Order of two Bloch levels at k = (1/2, 1/2, 0) in a body-centred orthorhombic lattice with space group Iba2

A particle in the infinite continuum has H = −∇² + V, with

V = −0.4 C₁ − 0.5 C₂ + 0.4 C₃
C₁ = sin 2z
C₂ = cos x cos y
C₃ = sin x sin 2y cos z

The coordinates are the phases bᵢ·r of the conventional cell's reciprocal basis, so ∇² = ∂x² + 1.5∂y² + 0.5∂z², with energies in units of ħ²b₁²/2m. Reciprocal vectors G = (h, j, l) have integer entries with h + j + l even, and |G|² = h² + 1.5j² + 0.5l².

At Bloch vector k = (1/2, 1/2, 0), sector A is even under (x, y, z) → (−x, −y, z). Sector B is odd under (−x, −y, z). Bound their lowest levels, E_A and E_B, and Δ = E_B − E_A.

Bounds are rounded outwards (lower ones down, upper ones up), and each term in a sum's upper bound is rounded up. Percentages and bounds on Δ come from the printed numbers.

Term by term V ≥ −(0.4×1 + 0.5×1 + 0.4×1) = −1.3, and subdividing the cell proves V ≥ v = −0.906.

Sector A has symmetrized waves of kinetic energy 0.625, 1.125, 1.125, …, of which nine are needed.

function | kinetic energy t | mean square
f₁ = cos(x/2 + y/2) | 0.625 | 1/2
f₂ = cos(3x/2 − y/2) | 2.625 | 1/2
f₃ = cos(x/2 + y/2) sin 2z | 2.625 | 1/4
f₄ = cos(x/2 − 3y/2) | 3.625 | 1/2
f₅ = cos(x/2 + 3y/2) cos z | 4.125 | 1/4
f₆ = cos(3x/2 + 3y/2) | 5.625 | 1/2
f₇ = cos(3x/2 − 3y/2) cos z | 6.125 | 1/4
f₈ = cos(x/2 − 5y/2) cos z | 10.125 | 1/4
f₉ = cos(3x/2 + 5y/2) cos z | 12.125 | 1/4

C₁f₁ = f₃
C₂f₁ = (1/4) f₁ + (1/4) f₂ + (1/4) f₄ + (1/4) f₆
C₃f₁ = −(1/4) f₅ + (1/4) f₇ + (1/4) f₈ − (1/4) f₉
Vf₁ = −0.125 f₁ − 0.125 f₂ − 0.4 f₃ − 0.125 f₄ − 0.1 f₅ − 0.125 f₆ + 0.1 f₇ + 0.1 f₈ − 0.1 f₉

So f₁ has energy θ = 0.625 − 0.125 = 0.5, and squared couplings (after normalization) w₂ = 0.125² = 0.015625, w₃ = 0.4²/2 = 0.08, w₄ = 0.125² = 0.015625, w₅ = 0.1²/2 = 0.005, w₆ = 0.125² = 0.015625, w₇ = 0.1²/2 = 0.005, w₈ = 0.1²/2 = 0.005 and w₉ = 0.1²/2 = 0.005. W = V − v is nonnegative with mean 0.781 in f₁, so Cauchy–Schwarz gives W ≥ |Wf₁⟩⟨Wf₁|/⟨f₁, Wf₁⟩ (Aronszajn). This rank-one term lifts the lowest level of −∇² + v from −0.281 to at least E, for any E between that and the next level, 0.219, at which Σ w/(t + v − E) ≤ 0.781²/(E + 0.281) − 0.781. At E = 0.21 the left side is 0.095625/1.509 + 0.015625/2.509 + 0.005/3.009 + 0.015625/4.509 + 0.005/5.009 + 0.005/9.009 + 0.005/11.009 ≤ 0.064 + 0.007 + 0.002 + 0.004 + 0.001 + 0.001 + 0.001 = 0.080 and the right is at least 0.461, so E_A ≥ 0.21. V averages −0.125 in f₃, so f₁ + u f₃ has energy (0.5 − 0.4 u + 1.25 u²)/(1 + 0.5 u²), and u = 0.2 gives E_A ≤ 0.47.

Sector B starts at t = 0.625, 1.125, 1.125, …, of which nine are needed.

function | t | mean square
g₁ = sin(x/2 + y/2) | 0.625 | 1/2
g₂ = sin(3x/2 − y/2) | 2.625 | 1/2
g₃ = sin(x/2 + y/2) sin 2z | 2.625 | 1/4
g₄ = sin(x/2 − 3y/2) | 3.625 | 1/2
g₅ = sin(x/2 + 3y/2) cos z | 4.125 | 1/4
g₆ = sin(3x/2 + 3y/2) | 5.625 | 1/2
g₇ = sin(3x/2 − 3y/2) cos z | 6.125 | 1/4
g₈ = sin(x/2 − 5y/2) cos z | 10.125 | 1/4
g₉ = sin(3x/2 + 5y/2) cos z | 12.125 | 1/4

C₁g₁ = g₃
C₂g₁ = −(1/4) g₁ + (1/4) g₂ − (1/4) g₄ + (1/4) g₆
C₃g₁ = (1/4) g₅ + (1/4) g₇ − (1/4) g₈ − (1/4) g₉
Vg₁ = 0.125 g₁ − 0.125 g₂ − 0.4 g₃ + 0.125 g₄ + 0.1 g₅ − 0.125 g₆ + 0.1 g₇ − 0.1 g₈ − 0.1 g₉

Here θ = 0.625 + 0.125 = 0.75, and w₂ = 0.125² = 0.015625, w₃ = 0.4²/2 = 0.08, w₄ = 0.125² = 0.015625, w₅ = 0.1²/2 = 0.005, w₆ = 0.125² = 0.015625, w₇ = 0.1²/2 = 0.005, w₈ = 0.1²/2 = 0.005 and w₉ = 0.1²/2 = 0.005. Now W has mean 1.031, and E = 0.21 lies between −0.281 and 0.219. The sum is 0.095625/1.509 + 0.015625/2.509 + 0.005/3.009 + 0.015625/4.509 + 0.005/5.009 + 0.005/9.009 + 0.005/11.009 ≤ 0.064 + 0.007 + 0.002 + 0.004 + 0.001 + 0.001 + 0.001 = 0.080, against 1.031²/0.491 − 1.031 ≥ 1.133, so E_B ≥ 0.21. V averages 0.125 in g₃, so g₁ + u g₃ has energy (0.75 − 0.4 u + 1.375 u²)/(1 + 0.5 u²), and u = 0.2 gives E_B ≤ 0.72.

So far −0.26 ≤ Δ ≤ 0.51, which leaves the order open. Now let P project on a sector's n functions of least kinetic energy, listed above or not. Ritz's upper bound ignores the rest. Schur's lower bound keeps the couplings to them, but lowers V to −0.906 among them. Aronszajn's lowers W = V + 0.906 ≥ 0 to WP(PWP)⁻¹PW, and also bounds the second level, which Temple's inequality needs.

sector | n | Ritz (upper) | Schur | Aronszajn | Temple | (upper − best lower)/splitting | time
A | 1 | 0.50 | 0.21 | 0.21 | no bound | 116% | 4 ms
A | 3 | 0.500 | 0.412 | 0.420 | −0.053 | 32% | 5 ms
A | 8 | 0.454 | 0.438 | 0.438 | 0.282 | 6.4% | 5 ms
A | 18 | 0.4438 | 0.4414 | 0.4414 | 0.3946 | 0.96% | 7 ms
A | 41 | 0.44218 | 0.44167 | 0.44167 | 0.42557 | 0.20% | 12 ms
A | 93 | 0.4417102 | 0.4417083 | 0.4417083 | 0.4416016 | 0.00076% | 29 ms
B | 1 | 0.75 | 0.21 | 0.21 | no bound | 217% | 4 ms
B | 3 | 0.750 | 0.645 | 0.654 | 0.188 | 39% | 4 ms
B | 8 | 0.703 | 0.687 | 0.687 | 0.534 | 6.4% | 5 ms
B | 18 | 0.6931 | 0.6904 | 0.6905 | 0.6398 | 1.0% | 7 ms
B | 41 | 0.69124 | 0.69079 | 0.69079 | 0.67673 | 0.18% | 11 ms
B | 93 | 0.6908247 | 0.6908226 | 0.6908226 | 0.6907016 | 0.00084% | 31 ms

Hence 0.2491124 ≤ Δ ≤ 0.2491164, and A is lower. Among all the levels at this k (uncertified), E_A is band 1 and E_B is band 2.

First-order perturbation theory gives Δ = 0.25. Second order gives 0.5 − 0.095625/2 − 0.015625/3 − 0.005/3.5 − 0.015625/5 − 0.005/5.5 − 0.005/9.5 − 0.005/11.5 ≈ 0.44056 for A, which is provably too low, by about 0.46% of |Δ|. For B it gives 0.75 − 0.095625/2 − 0.015625/3 − 0.005/3.5 − 0.015625/5 − 0.005/5.5 − 0.005/9.5 − 0.005/11.5 ≈ 0.69056, which is provably too low, by about 0.11% of |Δ|.

Against E_A ≈ 0.44171, at n = 8 the Ritz value, 0.45371, is 0.01200 too high and the Schur bound, 0.43843, is 0.00328 too low. The omitted part of the state has mean kinetic energy 4.5 and mean potential −0.10 (uncertified), where the bound assumes −0.906. Giving every omitted function the least of their kinetic energies, 3.625, makes the Schur bound 0.43014, which multiplies its error by 3.5. Using the floor −1.3 instead makes the Schur bound 0.43604, which multiplies its error by 1.7.